Finite-size gap criteria for an anisotropic spin-½ ladder with an exact ground state

On an infinite chain with the rung singlet |s⟩ and the rung triplets |+⟩, |0⟩, |−⟩, Ω has amplitudes ⋯A(s₁)A(s₂)⋯, where
A(s) = [[3,0], [0,3]]
A(+) = [[0,18], [0,0]]
A(0) = [[4,0], [0,−4]]
A(−) = [[0,0], [−1,0]]
In H = Σhᵢ, each h projects 2 adjacent sites on the kernel of their density matrix in Ω. Bound the bulk gap Δ.

All bounds are rounded outwards (lower ones down, upper ones up). The percentage width comes from the printed bounds, as does the percentage after “at least”, which is rounded down.

The entries of A(s₁)A(s₂) give the 2-site states that occur in Ω:
(1,1): 9|ss⟩ + 12|s0⟩ − 18|+−⟩ + 12|0s⟩ + 16|00⟩
(1,2): 54|s+⟩ + 54|+s⟩ − 72|+0⟩ + 72|0+⟩
(2,1): −3|s−⟩ + 4|0−⟩ − 3|−s⟩ − 4|−0⟩
(2,2): 9|ss⟩ − 12|s0⟩ − 12|0s⟩ + 16|00⟩ − 18|−+⟩
They span 4 of 16 dimensions. Products of length 1 span all 2×2 matrices and 2 sites have exactly 4 zero-energy states. So on any longer stretch those differ only by their end indices, and Ω is the infinite chain's only one. The range of h is the orthogonal complement, spanned by these orthogonal vectors (squared norms in brackets):
φ₁ = |++⟩ (1)
φ₂ = |−−⟩ (1)
φ₃ = |s0⟩ − |0s⟩ (2); φ₄ = 2|ss⟩ + |+−⟩ + |−+⟩ (6); φ₅ = 3|s0⟩ + 4|+−⟩ + 3|0s⟩ − 4|−+⟩ (50); φ₆ = 16|ss⟩ − 16|+−⟩ − 27|00⟩ − 16|−+⟩ (1497)
φ₇ = |s+⟩ − |+s⟩ (2); φ₈ = |+0⟩ + |0+⟩ (2); φ₉ = 4|s+⟩ + 4|+s⟩ + 3|+0⟩ − 3|0+⟩ (50)
φ₁₀ = |s−⟩ − |−s⟩ (2); φ₁₁ = |0−⟩ + |−0⟩ (2); φ₁₂ = 4|s−⟩ + 3|0−⟩ + 4|−s⟩ − 3|−0⟩ (50)

H² is H plus anticommutators, and only those of overlapping terms can be negative. Projectors obey {h₁,h₂} ≥ −c(h₁ + h₂), where c² is the largest eigenvalue x < 1 of h₁h₂. Its distinct blocks with such an x above 0, with the inner products of the unnormalized vectors:
On the 20 states connected to |sss⟩ h₁ and h₂ have ranks 14 and 14; x = 0.0373
On the 15 states connected to |ss+⟩ h₁ and h₂ have ranks 11 and 11; x = 0.0301
φ₁|s⟩, φ₁|0⟩, φ₇|+⟩, φ₈|+⟩, φ₉|+⟩ against |s⟩φ₁, |0⟩φ₁, |+⟩φ₇, |+⟩φ₈, |+⟩φ₉: [[0,0,−1,0,4], [0,0,0,1,3], [1,0,−1,0,−4], [0,1,0,1,−3], [4,−3,4,3,7]]; (2500x − 49)(x − 1)⁴ = 0; x = 49/2500
So c ≤ 0.194: H² ≥ (1 − 2c)H gives Δ ≥ 0.612.

Finite-size criteria. Let εₘ be the least nonzero level of m consecutive terms. Here ε₄ ≥ 0.7233, so for weights wⱼ the translates of (Σwⱼhⱼ)² sum to at least ε₄(Σwⱼ)²H/4, by Cauchy–Schwarz. That sum counts the products of terms n apart with weight qₙ = Σwⱼwⱼ₊ₙ. Compared with q₁H², it lacks only products of commuting terms, which are ≥ 0, and h² = h bounds its excess.
Knabe's flat weights: w = (1, 1, 1, 1), q = (4, 3, 2, 1), so 3H² + H ≥ (4²/4)·0.7233H, and Δ ≥ 0.631.
Gosset and Mozgunov's j(m + 1 − j): w = (2, 3, 3, 2), q = (26, 21, 12, 4), so 21H² + 5H ≥ (10²/4)·0.7233H, and Δ ≥ 0.622.

The transfer map E(X) = ΣA(s)XA(s)ᵀ is [[25,324], [1,25]] on X₁₁,X₂₂ and −7 on X₁₂ (likewise transposed). From (x + 7)²(x − 7)(x − 43) = 0 its top eigenvalue is λ = 43, with left eigenvector L = diag(1, 18) and right R = diag(18, 1). The next in modulus is 7, so the correlation length is 0.551.

Upper bound. Superpose, with phases zˣ = e^(ikx), the states in which site x has B in place of A, where B(s) = 0, B(+) = 2e₁₁ − 2e₂₂, B(0) = −e₂₁, B(−) = 0 in matrix units eᵢⱼ. A term of H feels only the copies with B under it, and each φ with N ≠ 0 contributes:
φ | N = ⟨φ|BA + zAB⟩ | tr(N†LNR)/‖φ‖²
φ₁ | (36−36z)e₁₂ | 2592 − 2592 cos k
φ₃ | (3−3z)e₂₁ | 2916 − 2916 cos k
φ₄ | (2−2z)e₂₁ | 432 − 432 cos k
φ₅ | (−1−z)e₂₁ | 324/25 + (324/25) cos k
φ₆ | (76−76z)e₂₁ | 2500.2 − 2500.2 cos k
φ₇ | (−6+6z)e₁₁ + (6−6z)e₂₂ | 1296 − 1296 cos k
φ₈ | (8−10z)e₁₁ + (−10+8z)e₂₂ | 2952 − 2880 cos k
φ₉ | (48−54z)e₁₁ + (54−48z)e₂₂ | 18792/5 − (93312/25) cos k
The sum 16460 − 16336 cos k, over λ²tr(LR) = 66564, is the energy per site: 0.4927 at k = π. Copies 0,1,2,3 sites apart overlap by 13/43, −324/1849, 0.0285, −0.00464, and the Fourier sum of all overlaps is the squared norm per site, 31/43. So Δ ≤ 0.684. The single mode Σₓe^(ikx)(Oₓ − ⟨O⟩)Ω with O = Sᶻ and k = π/3 gives 0.841. Optimizing B on 1, 2, 3, 4 sites (12, 48, 192, 768 parameters, 5 s) gives Δ ≤ 0.6824, 0.6820, 0.6819, 0.6819 at k = 0.

The lower bounds from each length follow. A semidefinite program also finds a γ for which H² − γH splits into positive m-term pieces and positive distant products, so Δ ≥ γ.
m | largest matrix | εₘ ≥ | Knabe | Gosset–Mozgunov | unknowns in the program | γ | seconds
2 | 20 | 0.8069 | 0.6138 | 0.6138 | 24 | 0.667 | 0.06
3 | 70 | 0.7476 | 0.6214 | 0.621 | 425 | 0.6801 | 0.3
4 | 252 | 0.7233 | 0.631 | 0.622 | – | not run | 0.1
5 | 924 | 0.7109 | 0.638 | 0.621 | – | not run | 2

So 0.6801 ≤ Δ ≤ 0.6819, a width of 0.26% of the upper bound. The level ε₅ exceeds Δ by at least 4.2%.

Multiplying A(s) by t and rebuilding h gives these brackets, from γ on 3 terms and B on 3 sites:
t | correlation length | Δ
1/3 | 1.18 | 0.247 to 0.268
1/2 | 1.03 | 0.324 to 0.334
1 | 0.551 | 0.680 to 0.682
2 | 1.38 | 0.210 to 0.214
3 | 2.66 | 0.0560 to 0.0660